Spin-3/2 Ising model on the kagome bilayer, with J₁, J₁′ and D

The infinite kagome bilayer consists of the integer points (x, y, z) with z = 0 or 1, and x and y not both even, with metric R² = x² + xy + y² + z². Each site has a doubled spin S = ±1 or ±3, and H = Σ J SᵢSⱼ + Σ D Sᵢ², counting each pair once, with couplings labelled by symmetry class.

class | R² | example | pairs per site
1 | 1 | (1,0,0) to (0,1,0), Δz = 0 | 2
1′ | 1 | (1,0,0) to (1,0,1), Δz = ±1 | 1/2

Bound the ground-state energy per site, E₀, for (J₁, J₁′, D) = (1, 1, 1), (2, −1, 1) and (6, −2, −1).

With spatial averages Q = ⟨S²⟩ and C = ⟨SᵢSⱼ⟩, the energy per site is E = 2J₁C₁ + (1/2)J₁′C₁′ + DQ. An inequality that holds in every state of a small cluster can be averaged over all the cluster's symmetry images. That makes it a linear constraint on these moments in any configuration, periodic or not. Below, a, b, c, … are the values on a cluster's sites, in order, and brackets give the classes of their pairs. Each step adds a constraint that the last optimum violates, and minimizes E again. The steps were picked from a wider search, with the final certificate known.

For (1, 1, 1), E = Q + 2C₁ + (1/2)C₁′. Term by term, E ≥ −43/2 at the moments (Q, C₁, C₁′) = (1, −9, −9).
On the pair a (1,0,0), b (0,1,0) [in class 1], ⟨(a+b)²⟩ = 2Q + 2C₁, so L₁ = Q + C₁ ≥ 0. It was −8 at the last optimum; now linear programming gives E ≥ −27/2 at (9, −9, −9).
On the equilateral triangle a (1,0,0), b (0,1,0), c (1,1,0) [all pairs in class 1], ⟨(a+b+c)²⟩ = 3Q + 6C₁ ≥ 1, as the sum is odd, so L₂ = −1 + 3Q + 6C₁ ≥ 0. It was −28; now E ≥ −25/6 at (1, −1/3, −9).
On (1,0,0), (1,0,1) [in class 1′], ⟨(a+b)²⟩ = 2Q + 2C₁′, so L₃ = Q + C₁′ ≥ 0. It was −8, but (9, −13/3, −9) still reaches −25/6.
On the sites of L₂, ab + ac + bc ≥ −9 in all 4³ states, so L₄ = 3 + C₁ ≥ 0. It was −4/3; now E ≥ −17/6 at (19/3, −3, −19/3).
The certificate is E + 17/6 = (1/6)L₂ + (1/2)L₃ + L₄, in which no term is negative. From above, a search of periodic cells suggests S = −1 at (0,1,0); S = +1 at (0,1,1); S = −3 at (1,1,0), (1,0,1); otherwise S = +3, with periods (2,0,0), (0,2,0) (6-site cell). Per cell SᵢSⱼ sums to −36 over 12 and −19 over 3 pairs, which matches the optimum, so E₀ = −17/6.
Relative to the ordering energy (a uniformly random configuration’s energy minus this one’s), 5 + 17/6 = 47/6, the gap went 238%, 136%, 17%, 17%, 0, and dropping one constraint reopens it to 21% (L₂), 17% (L₃) or 17% (L₄). For general couplings the multipliers are (2D − J₁′)/6 on L₂, J₁′/2 on L₃ and 2J₁ + J₁′ − 2D on L₄. Varying D alone, the proof holds for 1/2 ≤ D ≤ 3/2. Below 1/2 the structure is beaten by S = −3 where x + z ≡ 1 mod 2; otherwise S = +3 (6-site cell), with moments (9, −3, −9).

For (2, −1, 1), E = Q + 4C₁ − (1/2)C₁′. With L₁ to L₄, E ≥ −61/6 at (19/3, −3, 9).
On the sites of L₃, ⟨(a−b)²⟩ = 2Q − 2C₁′, so L₅ = Q − C₁′ ≥ 0. It was −8/3; now E ≥ −53/6 at (19/3, −3, 19/3).
The certificate is E + 53/6 = (1/6)L₂ + 3L₄ + (1/2)L₅. Take S = −3 at (0,1,0), (0,1,1); S = +3 at (1,1,0), (1,1,1); otherwise S = −1, with periods (2,0,0), (0,2,0) (6-site cell). Per cell SᵢSⱼ sums to −36 over 12 and 19 over 3 pairs, which matches the optimum, so E₀ = −53/6.
Relative to the ordering energy, 5 + 53/6 = 83/6, the gap went 9.6%, 0, and dropping one constraint reopens it to 12% (L₂), 29% (L₄) or 9.6% (L₅). As Q = 19/3 + (1/3)L₂ − 2L₄, any configuration within ε of E₀ has 19/3 − (2/3)ε ≤ Q ≤ 19/3 + 2ε.

For (6, −2, −1), E = −Q + 12C₁ − C₁′. With L₁ to L₅, E ≥ −54 at (9, −3, 9).
The certificate is E + 54 = 12L₄ + (9 − Q) + (9 − C₁′). Take S = −3 where x ≡ 0 mod 2; otherwise S = +3 (6-site cell). Per cell SᵢSⱼ sums to −36 over 12 and 27 over 3 pairs, which matches the optimum, so E₀ = −54.
Relative to the ordering energy, −5 + 54 = 49, dropping one constraint reopens the gap to 33% (L₄). For general couplings the multipliers are 2J₁ on L₄, −D on (9 − Q) and −J₁′/2 on (9 − C₁′). Varying J₁′ alone, the proof holds for J₁′ ≤ 0. Above 0 the structure is beaten by S = −3 where x + z ≡ 1 mod 2; otherwise S = +3 (6-site cell), with moments (9, −3, −9).

The searches whose results were kept took 0.2 s.